A donor in a prolate valley and a magnetic field

The masses along x, y and z are 1, 1 and 5. In effective atomic units H = ½(p_x + A_x)² + ½(p_y + A_y)² + 0.1p_z² − 1/r, with A = 1.5(−y, x, 0) for a field B = 3. Enclose E, the second level with L_z = m = −1 and even parity under z → −z, in the 3D continuum.

Bounds are rounded outwards (lower ones down, upper ones up). Gaps and percentages come from the printed numbers.

Without the attraction the spectrum starts at E₀ = 1.5, the lowest Landau level.

Lowering every inverse mass to 0.2 and dropping the harmonic term leaves a Coulomb level with n = 3, so E ≥ −1/(2·0.2·3²) − 1.5 ≥ −1.7778.

To prove E ≥ ε, show that H − ε has at most one negative eigenvalue. For a share t of the kinetic energy, write H − ε = [t(p² + λ²)/2 − 1/r] + W. The bracket is diagonal in the Sturmians, which are Coulomb functions with the common exponent λ and ⟨1/r⟩ = 1. Its entries are tλn − 1, with n = radial nodes + ℓ + 1, so only the first few are negative. W is a sum of squares ‖Xψ‖². Projecting each Xψ on a few Sturmians can only lower it, and leaves a finite matrix (Bazley–Fox).

Take t = 0.2, λ = 0.89 and ε = 0.8207, so that W = 0.4|p_x − ip_y − 1.5i(x − iy)|² + 0.225(x² + y²) + 0.00009 in this sector, where |X|² means X†X. Drop the last term, which is positive. Let c₁ to c₈ be ψ's coefficients on (nℓ) = 2p, 3p, 4p, 4f, 5p, 5f, 6p, 6f. The bracket is nonnegative on all others, and on these it gives
  −0.644c₁² − 0.466c₂² − 0.288c₃² − 0.288c₄² − 0.11c₅² − 0.11c₆² + 0.068c₇² + 0.068c₈².
Projected on n ≤ 4, the term in |p_x − ip_y − 1.5i(x − iy)|² adds
  10.47(c₁ − 1.918c₂ + 1.453c₃ − 0.7404c₄ − 0.4511c₅ + 0.3011c₆ + 0.04354c₇ − 0.02850c₈)²
  + 15.29(c₂ − 2.403c₃ + 0.3167c₄ + 1.842c₅ − 0.8154c₆ − 0.4462c₇ + 0.2921c₈)².
The term in x² + y² adds
  3.830(c₁ − (3/2)c₂ + (3√10/10)c₃ − (2√15/15)c₄ − (√5/10)c₅ + (√30/30)c₆)²
  + 6.702(c₂ − (3√10/5)c₃ + (8√15/105)c₄ + (3√5/5)c₅ − 0.5738c₆ − (2√35/35)c₇ + (2√15/35)c₈)²
  + 3.511(c₃ − (25√2/22)c₅ + (2√14/11)c₇)²
  + 4.012(c₄ − (29√2/44)c₆ + (3/11)c₈)²
  + 0.5078(c₅ − (2√7/7)c₇)²
  + 2.350(c₆ − (√2/3)c₈)².
The sum has the diagonal 13.7, 68.7, 141, 12.6, 75.7, 19.2, 5.81, 2.53. Eliminating c₈ down to c₁ gives the pivots 2.53, 3.33, 1.34, 3.55, 1.36, 1.21, −1.54, 0.136. With only one negative pivot, E ≥ 0.8207.

Now every square is projected on n ≤ N + 1 and ℓ ≤ max ℓ + 1. The upper bound is Rayleigh–Ritz's on n ≤ N, with its own λ, and both are checked in interval arithmetic.
N | max ℓ | functions | λ | t | lower | upper | gap/binding | seconds, given λ
3 | 2 | 2 | 2.5 | 0.096 | 0.90 | 4.2 | 8.9 | 0.06
4 | 3 | 4 | 2.5 | 0.081 | 1.00 | 1.36 | 0.97 | 0.06
6 | 5 | 9 | 2.5 | 0.0626 | 1.116 | 1.184 | 0.18 | 0.06
8 | 7 | 16 | 3 | 0.049 | 1.1287 | 1.140 | 0.031 | 0.06
11 | 10 | 30 | 4 | 0.033 | 1.12961 | 1.1317 | 0.0056 | 0.07
15 | 14 | 56 | 4 | 0.033 | 1.129786 | 1.12991 | 3.3e-4 | 0.08
21 | 18 | 108 | 5 | 0.023 | 1.12979292 | 1.1297992 | 1.7e-5 | 0.1
29 | 22 | 198 | 6 | 0.017 | 1.12979321 | 1.12979358 | 1.0e-6 | 0.1
The binding energy obeys 0.37020642 ≤ E₀ − E ≤ 0.37020679, and relative gaps use its lower end. The earlier lower bounds fall short of the best upper one by 785% (heaviest mass) and 83% (the worked projection).

At N = 21 and ε = 1.12979292, W = 0.4885|p_x − ip_y − 1.5i(x − iy)|² + 0.025875(x² + y²) + 0.0885p_z² + 0.01370708. Without the term in |p_x − ip_y − 1.5i(x − iy)|², the bound is −0.1; without x² + y², the bound is 1.096; without p_z², the bound is 0.78.

Keeping only the lowest angular momenta, at N = 21 and the same λ, with t searched afresh:
max ℓ | its weight in ψ at N = 29 (uncertified) | lower | upper
1 | 0.1797 | 0.97 | 3.2
3 | 0.6919 | 1.112 | 1.196
5 | 0.1055 | 1.1269 | 1.151
7 | 0.0191 | 1.12919 | 1.1356
9 | 0.0032 | 1.12967 | 1.1314

The best Ritz function's moments (uncertified) are ⟨1/r⟩ ≈ 0.538, ⟨x² + y²⟩ ≈ 1.29, ⟨z²⟩ ≈ 3.69, ⟨p_x² + p_y²⟩ ≈ 3.11 and ⟨p_z²⟩ ≈ 1.61.

Other levels, bounded the same way:
sector | level | lower | upper | level − E ≥ | ≤
m = 0, even in z | 1 | −0.13583 | −0.13574 | −1.26563 | −1.26553
m = 0, odd in z | 1 | 0.75664 | 0.75666 | −0.37316 | −0.37313
m = −1, odd in z | 1 | 0.96435 | 0.96438 | −0.16545 | −0.16541
m = −1, even in z | 1 | 0.61505 | 0.61506 | −0.51475 | −0.51473

Varying B:
B | E₀ | binding at least | at most
0.9 | 0.45 | 0.26136 | 0.26139
2.1 | 1.05 | 0.33514 | 0.33515
3 | 1.5 | 0.37020 | 0.37021
4.2 | 2.1 | 0.40525 | 0.40530